Electron capture from C⁵⁺ (n = 3) into Na¹⁰⁺ (n = 5)

An electron in ℝ³ has H = −½Δ − 11/r_A − 6/r_B in atomic units, with A and B fixed R apart. In ξ = (r_A+r_B)/R and η = (r_B−r_A)/R, the level 5fπ of NaC¹⁶⁺ has axial angular momentum m = 1, one node in ξ and 2 nodes in η, and 6gπ has one more in η (the names are those of the united atom). How close do their energies E come for 7 ≤ R ≤ 11?

Bounds are rounded outwards (lower ones down, upper ones up). Percentages and the tables' bounds on the gap come from the printed numbers.

A's n = 5 parabolic state with n₁ = 1, n₂ = 2 has E ≈ −121/50 − 6/R − 45/(11R²) + 1350/(121R³), and B's n = 3 state with n₂ = 0 has E ≈ −2 − 11/R + 33/(4R²) + 11/(4R³). To order 1/R these uncertified curves meet at 5/(21/50) = 11.9, and with all their terms at 8.84. Their combinations have 2 + 0 = 2 or 3 nodes in η.

With E = −2p²/R², 2r_Ar_B(H−E) is the sum of X = −∂(ξ²−1)∂ + 1/(ξ²−1) + p²(ξ²−1) − 17Rξ on ξ > 1 and Y = −∂(1−η²)∂ + 1/(1−η²) + p²(1−η²) − 5Rη on |η| < 1. Both levels use X's second eigenvalue α, with Y's third or fourth β. Those never coincide, so 5fπ and 6gπ can't cross. As α + β grows with p and vanishes at a level, the level is above a trial energy exactly when α + β > 0 there. On Laguerre and Legendre series, X and Y are diagonal plus a sum of squares. Dropping the squares beyond a cut gives exact floors under α and β, and zeroing the coefficients beyond it gives ceilings.
At R = 9.0125 and p = 11.2655, 5fπ has α ≤ −83.417 and β ≤ 83.412, so α + β ≤ −0.005, and 6gπ has α ≥ −83.418 and β ≥ 83.419, so α + β ≥ 0.001. In Y, 126.9(1−η²) − 45.06η crests at η = −0.18 with the value 130.9, 47.5 above 5fπ's β ≈ 83.4, so the electron has to tunnel from B to A.

At 9.0125, cuts at N Laguerre and L Legendre terms give:
N | L | 5fπ | 6gπ | apart by at least | time
3 | 11 | [−3.38, −3.12] | [−3.15, −3.07] | overlap | 7 ms
3 | 13 | [−3.174, −3.121] | [−3.150, −3.118] | overlap | 8 ms
4 | 15 | [−3.1266, −3.1250] | [−3.1252, −3.1247] | overlap | 9 ms
4 | 17 | [−3.12528, −3.12508] | [−3.12505, −3.12485] | 0.00003 | 10 ms
5 | 17 | [−3.125134, −3.125111] | [−3.124896, −3.124876] | 0.000215 | 9 ms
5 | 19 | [−3.125114, −3.125113] | [−3.124879, −3.124878] | 0.000234 | 9 ms

From 7 to 11 the two trade places. The last column has each one's probability (uncertified) of being on B's side of the crest in Y's potential.
R | 5fπ | 6gπ | gap ≤ | on B
7 | [−3.420, −3.419] | [−3.342, −3.341] | 0.079 | >0.99, <0.01
9 | [−3.12648, −3.12647] | [−3.12600, −3.12599] | 0.00049 | 0.93, 0.07
9.009 | [−3.12548, −3.12547] | [−3.12522, −3.12521] | 0.00027 | 0.72, 0.28
9.0125 | [−3.1251132, −3.1251131] | [−3.1248783, −3.1248782] | 0.000235 | 0.50, 0.50
9.016 | [−3.12479, −3.12478] | [−3.12452, −3.12451] | 0.00028 | 0.27, 0.73
9.025 | [−3.12401, −3.12400] | [−3.12353, −3.12352] | 0.00049 | 0.06, 0.94
11 | [−2.993, −2.992] | [−2.935, −2.934] | 0.059 | <0.01, >0.99

A table says nothing between its rows, but the product RE falls as R grows, by the virial theorem. So on a stretch [x, y] the gap is at least (y × 6gπ's floor at y − x × 5fπ's ceiling at x)/y. For instance,
on [10.79, 11], (10.79×3.004 − 11×2.935)/11 ≥ 0.0116;
on [10.61, 10.79], (10.61×3.014 − 10.79×2.952)/10.79 ≥ 0.0117;
on [10.45, 10.61], (10.45×3.023 − 10.61×2.967)/10.61 ≥ 0.0104;
on [9.01264, 9.01291], (9.01264×3.125099 − 9.01291×3.124838)/9.01291 ≥ 0.000167;
on [9.01237, 9.01264], (9.01237×3.125126 − 9.01264×3.124865)/9.01264 ≥ 0.000167;
on [9.0121, 9.01237], (9.0121×3.125152 − 9.01237×3.124892)/9.01237 ≥ 0.000166;
on [7.15, 7.32], (7.15×3.392 − 7.32×3.299)/7.32 ≥ 0.0142;
on [7, 7.15], (7×3.419 − 7.15×3.321)/7.15 ≥ 0.0262.
155 stretches prove a gap of at least 0.000150, 259 stretches (3.5 s) prove 0.000220, and 422 stretches (6.0 s) prove 0.000231. So the least gap is in [0.000231, 0.000235], which fixes it to 1.7%; its top end is 0.012% of C⁵⁺'s n = 3 binding energy.

The slopes of the two series differ by 5/R² − 24.7/R³ + 25.2/R⁴ = 0.0316 at R = 9.01. With that, Landau–Zener theory (no bound) gives even odds of capture in one passage at the radial speed π(0.000235)²/(2 ln 2 × 0.0316) = 4.0×10⁻⁶.